A ladder of bounds on the lowest ¹A₁′, ³E′ and ¹E′ levels of He₄H₂⁸⁺ (centred trigonal bipyramid, R = 1.25 bohr)

Two electrons move in the continuum around fixed nuclei: H(1) and H(2) are the poles of a trigonal bipyramid and He(2), He(3) and He(4) its equator, all at a distance R from He(1) at its centre, where R = 1.25. In atomic units Ĥ = h₁ + h₂ + 1/r₁₂, with h = −∇²/2 − 2/r_He(1) − 1/r_H(1) − 1/r_H(2) − 2/r_He(2) − 2/r_He(3) − 2/r_He(4). Energies omit the nuclear repulsion, 2·2/1.25 + 3·4/1.25 + 6·2/1.7678 + 3·4/2.1651 + 1/2.5 ≈ 25.531. The point group is D3h, with He(1) at (0, 0, 0), H(1) at (0, 0, 1.25) and He(2) at (1.25, 0, 0) and the others placed by symmetry. In each of the sectors ¹A₁′ (totally symmetric), ³E′ (transforming like x) and ¹E′, the levels are E₀ ≤ E₁ ≤ …, with each multiplet counted once. Enclose E₀.

Bounds are rounded outwards (lower ones and ρ down, upper ones up). Percentage gaps come from the printed numbers.

The simplest bound unites the centres. With the hydrogen-like g_A = −∇²/2 − 10/r_A, h = (1/5)g_He(1) + (1/10)g_H(1) + (1/10)g_H(2) + (1/5)g_He(2) + (1/5)g_He(3) + (1/5)g_He(4), so dropping the repulsion and filling each g's shells gives at least −100 for singlets (1s²) and −62.5 for triplets (1s 2s). The states of h below −2.75 are counted by the eigenvalues above 1 of its Birman–Schwinger kernel. Expanding that in 1710 Sturmians, with a bound on the rest, shows that eigenvalue number 22 is at most 0.973, so there are only 21: 5×a₁′ + 4×e′ + 3×a₂″ + 2×e″ + a₂′. Gaussian orbitals |i⟩ approximate those, and a₁′ + e′ more allow for correlation. Bounds on their residuals prove h ≥ Σ eᵢ|i⟩⟨i| − 2.75(1 − P), where P projects on all 24. These are the main ones used below, with their radius about the centre of charge, their mean inverse distance from each kind of centre (which shows where they sit) and their e:

orbital | √⟨r²⟩ | ⟨1/r_He(1)⟩ | ⟨1/r_H(1)⟩ | ⟨1/r_He(2)⟩ | e
1a₁′ | 0.795 | 2.06 | 0.78 | 0.84 | −8.402
1e′ | 1.28 | 0.91 | 0.61 | 1.05 | −6.542
2a₁′ | 1.39 | 1.27 | 0.60 | 1.00 | −5.643
3a₁′ | 1.6 | 0.86 | 1.03 | 0.59 | −4.648
2e′ | 1.5 | 0.81 | 0.58 | 0.75 | −4.486
3e′ | 2.2 | 0.66 | 0.47 | 0.56 | −3.463

¹A₁′ has 6·7/2 (a₁′⊗a₁′) + 5·6/2 (e′⊗e′) + 3·4/2 (a₂″⊗a₂″) + 2·3/2 (e″⊗e″) + 1·2/2 (a₂′⊗a₂′) = 46 configurations. ³E′ has 6·5 (a₁′⊗e′) + 5·4/2 (e′⊗e′) + 5·1 (e′⊗a₂′) + 3·2 (a₂″⊗e″) + 2·1/2 (e″⊗e″) = 52 configurations. ¹E′ has 6·5 (a₁′⊗e′) + 5·6/2 (e′⊗e′) + 5·1 (e′⊗a₂′) + 3·2 (a₂″⊗e″) + 2·3/2 (e″⊗e″) = 59 configurations. Without repulsion a configuration has its bare energy, the sum of its e. A state with an electron outside P is only known to lie above −8.402 − 2.75 = −11.152, a ceiling on every bound from these orbitals. Bazley's projection restores part of the repulsion: by Cauchy–Schwarz, 1/r₁₂ is at least the operator that is (Q r₁₂ Q)⁻¹ on a set Q of configurations and 0 elsewhere, so that replacement lowers every level.

Alone in Q, a configuration is lifted by 1/⟨r₁₂⟩, which is less than its true ⟨1/r₁₂⟩, while the others stay at their bare energies. The lowest few are:

sector | configuration | bare | ⟨r₁₂⟩ | bare + 1/⟨r₁₂⟩ | ⟨1/r₁₂⟩
¹A₁′ | (1a₁′)² | −8.402 − 8.402 = −16.804 | 1.018 | −15.82 | 1.31
¹A₁′ | 1a₁′ 2a₁′ | −8.402 − 5.643 = −14.045 | 1.421 | −13.34 | 1.07
¹A₁′ | (1e′)² | −6.542 − 6.542 = −13.084 | 1.392 | −12.37 | 1.10
¹A₁′ | 1a₁′ 3a₁′ | −8.402 − 4.648 = −13.050 | 1.621 | −12.43 | 0.794
³E′ | 1a₁′ 1e′ | −8.402 − 6.542 = −14.944 | 1.557 | −14.30 | 0.731
³E′ | 1a₁′ 2e′ | −8.402 − 4.486 = −12.888 | 1.612 | −12.27 | 0.716
³E′ | 1e′ 2a₁′ | −6.542 − 5.643 = −12.185 | 2.012 | −11.69 | 0.592
³E′ | 1a₁′ 3e′ | −8.402 − 3.463 = −11.865 | 2.159 | −11.40 | 0.564
¹E′ | 1a₁′ 1e′ | −8.402 − 6.542 = −14.944 | 1.263 | −14.15 | 1.01
¹E′ | (1e′)² | −6.542 − 6.542 = −13.084 | 1.663 | −12.48 | 0.836
¹E′ | 1a₁′ 2e′ | −8.402 − 4.486 = −12.888 | 1.558 | −12.25 | 0.820
¹E′ | 1e′ 2a₁′ | −6.542 − 5.643 = −12.185 | 1.435 | −11.49 | 1.01

With Q made of all configurations of the lowest orbitals (51 s in all), each sector's first two levels are bounded as follows:

orbitals | size of Q in ¹A₁′ | E₀ ≥ | E₁ ≥ | size of Q in ³E′ | E₀ ≥ | E₁ ≥ | size of Q in ¹E′ | E₀ ≥ | E₁ ≥
1 | 1 | −15.823 | −14.045 | 0 | −14.944 | −12.888 | 0 | −14.944 | −13.084
3 | 2 | −15.798 | −14.045 | 1 | −14.302 | −12.888 | 2 | −14.135 | −12.888
4 | 3 | −15.790 | −14.045 | 1 | −14.302 | −12.888 | 2 | −14.135 | −12.888
5 | 5 | −15.741 | −13.244 | 2 | −14.282 | −12.888 | 3 | −14.132 | −12.888
8 | 10 | −15.722 | −13.239 | 7 | −14.274 | −12.262 | 9 | −14.117 | −12.438
13 | 16 | −15.712 | −13.232 | 14 | −14.258 | −12.257 | 18 | −14.088 | −12.423
21 | 35 | −15.704 | −13.202 | 37 | −14.257 | −12.246 | 43 | −14.085 | −12.419
22 | 41 | −15.696 | −13.198 | 41 | −14.257 | −12.246 | 47 | −14.084 | −12.419
24 | 46 | −15.689 | −13.192 | 52 | −14.253 | −12.227 | 59 | −14.079 | −12.415

For a normalized ψ of K symmetrized correlated Gaussians, λ = ⟨Ĥ⟩ is an upper bound and r = (Ĥ − λ)ψ is the residual. If λ < ρ ≤ E₁, then (Ĥ − E₀)(Ĥ − ρ) ≥ 0, which gives Temple's E₀ ≥ λ − ‖r‖²/(ρ − λ). Even with half its kinetic energy, h is certified to stay above −11.2. So with T the electrons' kinetic energy and any s > 0, Ĥ + c ≥ (T + s)/2 for c = 22.4 + s/2. Dividing the product by Ĥ + c discounts the residual's short wavelengths, and gives the weighted bound E₀ ≥ λ − μ(ρ + c)/(ρ − λ) for a certified μ ≥ 2⟨r|(T + s)⁻¹|r⟩. Both norms are rounded up far enough to cover the rounding of λ.

¹A₁′ has ρ = −13.192, s = 5 and c = 24.9:

K | λ | ‖r‖² | μ | Temple's bound | weighted bound | seconds
1 | −15.133 | 11.1 | 0.656 | −20.86 | −19.090 | 0.3
2 | −15.406 | 10.1 | 0.320 | −19.97 | −17.099 | 0.5
4 | −15.538 | 7.33 | 0.124 | −18.67 | −16.157 | 1.2
8 | −15.582 | 4.81 | 0.0433 | −17.60 | −15.795 | 2.9
16 | −15.5997 | 2.89 | 0.0116 | −16.81 | −15.6562 | 6.7
32 | −15.60379 | 1.46 | 0.00187 | −16.210 | −15.61287 | 19
64 | −15.60444 | 0.620 | 0.000212 | −15.862 | −15.60547 | 61

In the last row ρ − λ = 2.41244, so the weighted bound subtracts 0.000212·11.708/2.41244 ≤ 0.00103.

³E′ has ρ = −12.227, s = 5 and c = 24.9:

K | λ | ‖r‖² | μ | Temple's bound | weighted bound | seconds
1 | −13.685 | 10.9 | 0.691 | −21.17 | −19.692 | 0.3
2 | −13.935 | 10.6 | 0.438 | −20.15 | −17.185 | 0.4
4 | −14.135 | 8.58 | 0.158 | −18.64 | −15.185 | 0.8
8 | −14.200 | 6.07 | 0.0538 | −17.28 | −14.546 | 2.3
16 | −14.2213 | 3.57 | 0.0148 | −16.02 | −14.3154 | 5.3
32 | −14.2268 | 1.69 | 0.00266 | −15.072 | −14.2437 | 17
64 | −14.22786 | 0.792 | 0.000348 | −14.624 | −14.23007 | 60

In the last row ρ − λ = 2.00086, so the weighted bound subtracts 0.000348·12.673/2.00086 ≤ 0.00221.

¹E′ has ρ = −12.415, s = 5 and c = 24.9:

K | λ | ‖r‖² | μ | Temple's bound | weighted bound | seconds
1 | −13.387 | 11.9 | 0.768 | −25.7 | −23.252 | 0.2
2 | −13.612 | 11.4 | 0.519 | −23.14 | −19.026 | 0.4
4 | −13.904 | 9.58 | 0.187 | −20.34 | −15.472 | 1.0
8 | −13.974 | 5.81 | 0.0688 | −17.71 | −14.525 | 2.3
16 | −14.002 | 4.10 | 0.0210 | −16.59 | −14.168 | 5.9
32 | −14.0109 | 2.10 | 0.00359 | −15.33 | −14.0390 | 18
64 | −14.01232 | 0.862 | 0.000517 | −14.552 | −14.01637 | 60

In the last row ρ − λ = 1.59732, so the weighted bound subtracts 0.000517·12.485/1.59732 ≤ 0.00405.

Here are the lower bounds together. In brackets is each one's gap to the best upper bound, relative to the ionization energy (the ion's ground energy, from a separate trial function, less this level's upper bound: −8.399 + 15.604 = 7.205 for ¹A₁′, −8.399 + 14.227 = 5.828 for ³E′, −8.399 + 14.012 = 5.613 for ¹E′).

method | ¹A₁′ | ³E′ | ¹E′
united centres | −100 (1171%) | −62.5 (828%) | −100 (1532%)
bare | −16.804 (17%) | −14.944 (12%) | −14.944 (17%)
Bazley, one configuration | −15.823 (3.0%) | −14.302 (1.3%) | −14.153 (2.5%)
Bazley, 24 orbitals | −15.689 (1.2%) | −14.253 (0.43%) | −14.079 (1.2%)
Temple | −15.862 (3.6%) | −14.624 (6.8%) | −14.552 (9.6%)
weighted | −15.60547 (0.014%) | −14.23007 (0.038%) | −14.01637 (0.072%)
E₀ ∈ | [−15.60547, −15.60444] | [−14.23007, −14.22786] | [−14.01637, −14.01232]

³E′ − ¹A₁′ is in [1.37437, 1.37761], and the first row whose bound on ³E′ proves that order is "bare". ¹E′ − ¹A₁′ is in [1.58807, 1.59315], and the first row whose bound on ¹E′ proves that order is "bare". Adding at least 25.530 for the centres puts ¹A₁′ above 9.924, at least 13.924 above separated ground-state He⁺ + He⁺ + He²⁺ + He²⁺ + H⁺ + H⁺ (−2 − 2 = −4). Adding at least 25.530 for the centres puts ³E′ above 11.299, at least 15.299 above separated ground-state He⁺ + He⁺ + He²⁺ + He²⁺ + H⁺ + H⁺. The lowest triplet is ³E′, as the same methods give ³A₂″ ≥ −13.417, ³A₁′ ≥ −13.357, ³A₂′ ≥ −12.534 and at least −11.839 in every other sector. The last trial functions have these means, which are not bounds (Σ runs over the electrons, and equivalent centres are averaged):

state | kinetic energy | r₁₂ | 1/r₁₂ | Σ1/r_He(1) | Σ1/r_H(1) | Σ1/r_He(2)
¹A₁′ | 3.928 | 1.18 | 1.089 | 3.681 | 1.530 | 1.700
³E′ | 4.834 | 1.63 | 0.692 | 2.842 | 1.370 | 1.889
¹E′ | 4.966 | 1.42 | 0.857 | 2.917 | 1.375 | 1.875